Eight neutrons in the 0i13/2 shell with a quadrupole force: bounds on the ground state

Eight neutrons occupy one j = 13/2 orbit, a finite basis of 14 states. In MeV,
H = −n₀ − 0.82 n₂ − 0.44 n₄ + 0.02 n₆ + 0.41 n₈ + 0.48 n₁₀ − 0.05 n₁₂,
where n_J counts the pairs of angular momentum J = 0, 2, …, 12. The pair energies are those of a pure quadrupole–quadrupole attraction, rounded. Bound E, the lowest of the 151 levels with any total spin I.

After allowing for any numerical error, bounds are rounded outwards (lower ones down, upper ones up), and the certificate's collected terms down. Gaps and percentages come from the printed numbers.

⟨H⟩ depends only on the mean n_J ≥ 0, so minimizing it under any conditions that every state obeys bounds E from below. There are 8·7/2 = 28 pairs, so E ≥ 28·(−1) = −28. That minimum has n₀ = 28.

The square of the rank-k multipole operator (k = 1, …, 13) can't be negative. Recoupled into pairs, it is G_k = 8 + 2 Σ R_k(J) n_J ≥ 0, with R_k(J) = −14{13/2 13/2 J; 13/2 13/2 k} (a 6j symbol). The six holes form pairs too. In a channel of w = 2J + 1 states, reordering the operators counts h_J = n_J + w(1 − 2·8/14) ≥ 0 of them, so n₀ ≥ 1/7, n₂ ≥ 5/7, n₄ ≥ 9/7, n₆ ≥ 13/7, n₈ ≥ 17/7, n₁₀ ≥ 3 and n₁₂ ≥ 25/7. With v particles unpaired (the seniority), the quasi-spin Casimir gives n₀ = (8 − v)(8 − v)/28. The levels divide into 1 with v = 0, 6 with v = 2, 48 with v = 4 and 96 with v = 6, so n₀ ≤ 16/7.

Of these 21 inequalities the minimum violates 14. Each step imposes the violated one that raises the bound most. Only the closest runners-up are named, and bounds come from the unrounded minima.
1. G₁₃ ≈ 8 − 2 n₀ − 1.3 n₂ − 0.4673 n₄ − 0.0885 n₆ − 0.008 n₈ − 0.0003 n₁₀ − 3×10⁻⁶ n₁₂ is −48 there. Imposing G₁₃ ≥ 0 gives E ≥ −8.08, at n₄ ≈ 17.12 and n₁₂ ≈ 10.88. In its place, G₁ (which was −48) would give −13.75, G₃ (which was −48) would give −14.07 and G₅ (which was −48) would give −21.84.
2. G₄ = 8 + (7956 n₀ + 3519 n₂ − 2263 n₄ − 3006 n₆ + 1494 n₈ + 2349 n₁₀ − 3861 n₁₂)/3978 is −12.3 there. Imposing G₄ ≥ 0 gives E ≥ −3.90, at n₄ ≈ 17.11, n₁₀ ≈ 7.88 and n₁₂ ≈ 3.01. In its place, n₁₀ ≥ 3 would give −6.49, G₆ (which was −10) would give −6.84 and n₈ ≥ 17/7 would give −6.95.
3. G₆ = 8 + (41990 n₀ − 969 n₂ − 15865 n₄ + 13521 n₆ − 3489 n₈ − 2425 n₁₀ − 10153 n₁₂)/20995 is −7.30 there. Imposing G₆ ≥ 0 gives E ≥ −3.42, at n₂ ≈ 6.09, n₆ ≈ 0.946, n₁₀ ≈ 4.92 and n₁₂ ≈ 16.05. In its place, G₁₂ (which was −8.6) would give −3.70.
4. G₃ = 8 − (48620 n₀ + 31603 n₂ + 2105 n₄ − 19994 n₆ − 16654 n₈ + 10725 n₁₀ + 17303 n₁₂)/24310 is −12.7 there. Imposing G₃ ≥ 0 gives E ≥ −3.34, at n₂ ≈ 2.642, n₄ ≈ 9.004, n₆ ≈ 4.013, n₁₀ ≈ 6.274 and n₁₂ ≈ 6.066. In its place, n₈ ≥ 17/7 would give −3.39.
5. G₁ = 8 − (390 n₀ + 366 n₂ + 310 n₄ + 222 n₆ + 102 n₈ − 50 n₁₀ − 234 n₁₂)/195 is −6.95 there. Imposing G₁ ≥ 0 gives E ≥ −3.32, at n₂ ≈ 4.42, n₄ ≈ 4.26, n₆ ≈ 2.40, n₈ ≈ 5.74, n₁₀ ≈ 0.651 and n₁₂ ≈ 10.53. In its place, G₁₂ (which was −2.4) would give −3.33.
6. Imposing n₁₀ ≥ 3 gives E ≥ −2.81, at n₂ ≈ 5.46, n₄ ≈ 0.490, n₆ ≈ 7.40, n₈ ≈ 1.91, n₁₀ = 3 and n₁₂ ≈ 9.74. In its place, G₅ (which was −2.1) would give −2.99.
7. G₅ = 8 − (184756 n₀ + 39083 n₂ − 81415 n₄ − 2886 n₆ + 64614 n₈ − 60159 n₁₀ + 73931 n₁₂)/92378 is −0.824 there. Imposing G₅ ≥ 0 gives E ≥ −2.75, at n₂ ≈ 5.01, n₄ ≈ 1.56, n₆ ≈ 6.37, n₈ ≈ 2.37, n₁₀ = 3 and n₁₂ ≈ 9.68. In its place, n₈ ≥ 17/7 would give −2.75.
8. Imposing n₈ ≥ 17/7 gives E ≥ −2.74, at n₀ ≈ 0.326, n₂ ≈ 4.37, n₄ ≈ 2.04, n₆ ≈ 6.15, n₈ = 17/7, n₁₀ = 3 and n₁₂ ≈ 9.68. In its place, n₀ ≥ 1/7 would give −2.74.
Now all 21 hold, and G₁₃ and G₆ are no longer tight. For a certificate, subtract the conditions with rounded multipliers, collect terms, and give all 28 pairs the lowest coefficient:
H ≥ H − 0.1714 G₄ − 0.4274 G₃ − 0.2748 G₁ − 0.371 h₁₀ − 0.0242 G₅ − 0.1034 h₈
≥ −5.8183 + 0.1100 n₀ + 0.1100 n₂ + 0.1100 n₄ + 0.1100 n₆ + 0.1100 n₈ + 0.1101 n₁₀ + 0.1101 n₁₂
≥ −5.8183 + 28·0.1100 ≥ −2.74.
Leaving out one group at a time, the linear program falls to −11.18 without the odd-rank G_k, to −3.30 without the even-rank G_k and to −2.99 without the hole pairs, and can spare seniority.

Trial states in this sector bound E from above. The one of seniority 0, with n_J ≈ 2.29, 1.43, 2.57, 3.71, 4.86, 6.00, 7.14, gives E ≤ 0.01. The best vector in 151 determinants (20 ms), with n_J ≈ 1.72, 1.19, 4.14, 3.99, 4.09, 4.78, 8.09, gives E ≤ −0.87. The best vector's excess of 1.87 MeV over −2.74 comes from the certificate's terms (multiplier times value in the unrounded state), led by 0.371·1.78 for h₁₀ (35%), 0.1714·3.63 for G₄ (33%), 0.4274·0.867 for G₃ (20%), 0.1034·1.66 for h₈ (9%) and 0.0242·1.61 for G₅ (2%). The other 1% is rounding and smaller terms.

For O of the form a†a†a† (T1) or a†a†a (T2), the three-body terms of O†O + OO† ≥ 0 cancel, which leaves 34 matrix conditions on the n_J, of size ≤ 7. Step 8 violates 21, above all T2 at rank 7/2. That one implies −58 n₀ + 2 n₂ + 63 n₄ + 13 n₆ − 9 n₈ + 125 n₁₀ − 91 n₁₂ ≥ 0, where step 8 has −329, and this cut alone gives −2.28. With all 34, a minimum (uncertified) has n_J ≈ 1.53, 1.34, 4.40, 3.89, 3.99, 4.60, 8.25.
conditions | E ≥ | gap | time
sum rules | −28.00 | 898% | <1 ms
linear program | −2.74 | 62% | 3 ms
+ T1 | −1.33 | 15% | 30 ms
+ T2 | −1.05 | 6.0% | 70 ms
Gaps to the upper bound are shares of the 3.02 MeV of binding below 2.15, the mean energy of all states. So −1.05 ≤ E ≤ −0.87 MeV, with the lower bound from the T2 row, whose own certificate isn't printed.

Adding ⟨H⟩ ≤ −0.87 and extremizing each n_J encloses its mean in the true lowest state.
J | linear program | + T1, T2
0 | 0.14 to 2.29 | 0.14 to 2.03
2 | 0.71 to 4.98 | 1.02 to 3.80
4 | 1.28 to 7.61 | 2.42 to 5.15
6 | 1.85 to 8.25 | 3.40 to 5.22
8 | 2.42 to 7.00 | 3.48 to 4.59
10 | 3.00 to 6.65 | 4.37 to 5.14
12 | 7.58 to 10.92 | 7.98 to 8.42